Temple's bound for an excited level of HeH₈⁹⁺ as a centred square prism

Nucleus 1 (charge 2) is at (0,0,0); nuclei 2–5 (charge 1) are at height z = 1.5, 1.05 from the z axis, at azimuths 0°, 90°, 180° and 270°; nuclei 6–9 (charge 1) are at height z = −1.5, 1.05 from the z axis, at azimuths 0°, 90°, 180° and 270°. They are held fixed. An electron in ℝ³, at distances r₁, …, r₉ from them, has H = −½Δ − 2/r₁ − 1/r₂ − … − 1/r₉ in atomic units. We enclose the lowest level E that transforms like x²−y² under D₄h, about the centroid, from a trial function's mean ⟨H⟩ and variance σ².

Bounds are rounded outwards (lower ones down, upper ones up), and gaps come from the printed numbers. Each basis's ⟨H⟩ and Eckart's numerator are rounded up, and ρ and Eckart's denominator down.

The point group D₄h makes the sites within {2–9} equivalent. The distances, which the sums use unrounded, are
site | to 1 | to 2–9 | others' charge/distance, summed
1 | – | 1.83 (×8) | 4.37
2 | 1.83 | 1.48 (×2), 2.1, 3, 3.35 (×2), 3.66 | 4.12

All trial functions below have E's symmetry. If ρ is at most the next level of that symmetry, then ⟨(H−E)(H−ρ)⟩ ≥ 0, so E ≥ ⟨H⟩ − σ²/(ρ − ⟨H⟩) once ⟨H⟩ < ρ. Birman–Schwinger with N Sturmian shells on each of the 9 sites and a bounded tail certifies these floors under the first three such levels:
N | lowest | second | third | time
2 | −7.93 | −6.10 | −6.04 | 10 ms
4 | −4.04 | −3.08 | −2.68 | 10 ms
6 | −3.46 | −2.47 | −2.15 | 20 ms
8 | −3.38 | −2.28 | −2.10 | 30 ms
12 | −3.36 | −2.21 | −2.09 | 0.2 s
19 | −3.354 | −2.198 | −2.086 | 5.0 s
So take ρ = −2.2.

As a first trial function u, add up
10e^(−0.4rᵢ²) + 6e^(−2rᵢ²) + 2e^(−12rᵢ²) for i = 2,4,6,8, and its negative for i = 3,5,7,9.
With T = −½Δ and V = T − H, normalized u has ⟨T⟩ = 1.707, ⟨V⟩ = 4.874, ‖Tu‖² = 5.6407, 2⟨Tu,Vu⟩ = 21.9119 and ⟨V²⟩ = 26.9066. So ⟨H⟩ is in [−3.167, −3.166] and σ² = ‖Hu‖² − ⟨H⟩² ≈ 5.6407 − 21.9119 + 26.9066 − 10.0294, from unrounded integrals, is at most 0.606, which gives E ≥ −3.167 − 0.606/0.966 ≥ −3.80.

Now give each site Gaussians with exponents 0.04×2.5ʲ, j = 0–32 for s, 0–16 for p, 0–7 for d and 2–5 for f, and keep their combinations of that symmetry; the interval integrals take 18 s. Temple uses the Ritz vector, and Lehmann's bound is Temple's maximized over the basis, which grows in j or in angular momentum, whichever gives the smaller σ². The split is the percentage of σ² within 0.06 of a site, from 0.06 to 0.6, and beyond 0.6 (uncertified).
basis | size | ⟨H⟩ | σ² ≤ | split | Temple | Lehmann | its gap/(−E)
s, j≤4 | 5 | −3.156 | 0.842 | 31/42/27 | −4.04 | −3.63 | 14%
s, j≤7 | 8 | −3.176 | 0.456 | 48/10/42 | −3.65 | −3.53 | 11%
s, j≤11 | 12 | −3.177 | 0.252 | 17/7/76 | −3.44 | −3.42 | 7.2%
sp, j≤11 | 36 | −3.3411 | 0.106 | 31/16/53 | −3.434 | −3.390 | 1.5%
spd, j≤11 | 68 | −3.35229 | 0.0343 | 98/1/1 | −3.3821 | −3.3570 | 0.14%
spd, j≤16 | 83 | −3.35230 | 0.00391 | 88/4/8 | −3.3557 | −3.3545 | 0.066%
spd, j≤21 | 88 | −3.352300 | 0.000910 | 48/19/33 | −3.35309 | −3.35285 | 0.016%
spdf, j≤21 | 104 | −3.352322 | 0.000444 | 81/6/13 | −3.35271 | −3.35266 | 0.010%
spdf, j≤26 | 109 | −3.3523221 | 0.000129 | 32/22/46 | −3.352435 | −3.352407 | 0.0025%
spdf, j≤32 | 115 | −3.3523221 | 9.57×10⁻⁵ | 8/29/63 | −3.352406 | −3.352379 | 0.0017%
In the last row Temple's bound is 9.57×10⁻⁵/1.15 ≈ 8.3×10⁻⁵ under ⟨H⟩, and beats the Sturmian floor −3.354.

Raising the top exponent from 954 to 93132 divides σ² by 8.8 and lifts Temple's bound by 0.026, while the unrounded ⟨H⟩ moves by 1×10⁻⁶. In the row spd, j≤11, Lehmann's vector cuts Temple's error, measured from −3.3523221, 6.4-fold although only 62% of it is the wanted state; 38% is the last row's second Ritz state, at −2.19.

Leaving out some of the 115 functions moves the two unrounded bounds as follows:
left out | ⟨H⟩ rises by | Lehmann falls by
j>11 | 1.3×10⁻⁶ | 0.0042
exponents up to 0.1 | 2.8×10⁻⁷ | 4.1×10⁻⁶
p | 0.0019 | 0.011
d | 0.0022 | 0.0093
f | 2.1×10⁻⁵ | 0.00020
those on {1} | 0.00062 | 0.0043
those on {2–9} | 0.18 | 0.097

The second level's floor from N = 2, −6.10, is under E itself and can't serve as ρ. With ρ = −3.08 from N = 4, Temple's last gap would be 0.00035 in place of 8.3×10⁻⁵. Lehmann's method with two levels under ρ = −2.09 gives E ≥ −3.352389, no gain. Its floor for the second level of this symmetry, with the second Ritz value, puts that level in [−2.19520, −2.19444], which is [1.15712, 1.15794] above E. By Eckart's inequality, at most (⟨H⟩ − E)/(ρ − E) ≤ 5.7×10⁻⁵/1.15 ≤ 5.0×10⁻⁵ of the last Ritz vector's squared norm lies outside the true state. Altogether −3.352379 ≤ E ≤ −3.3523221.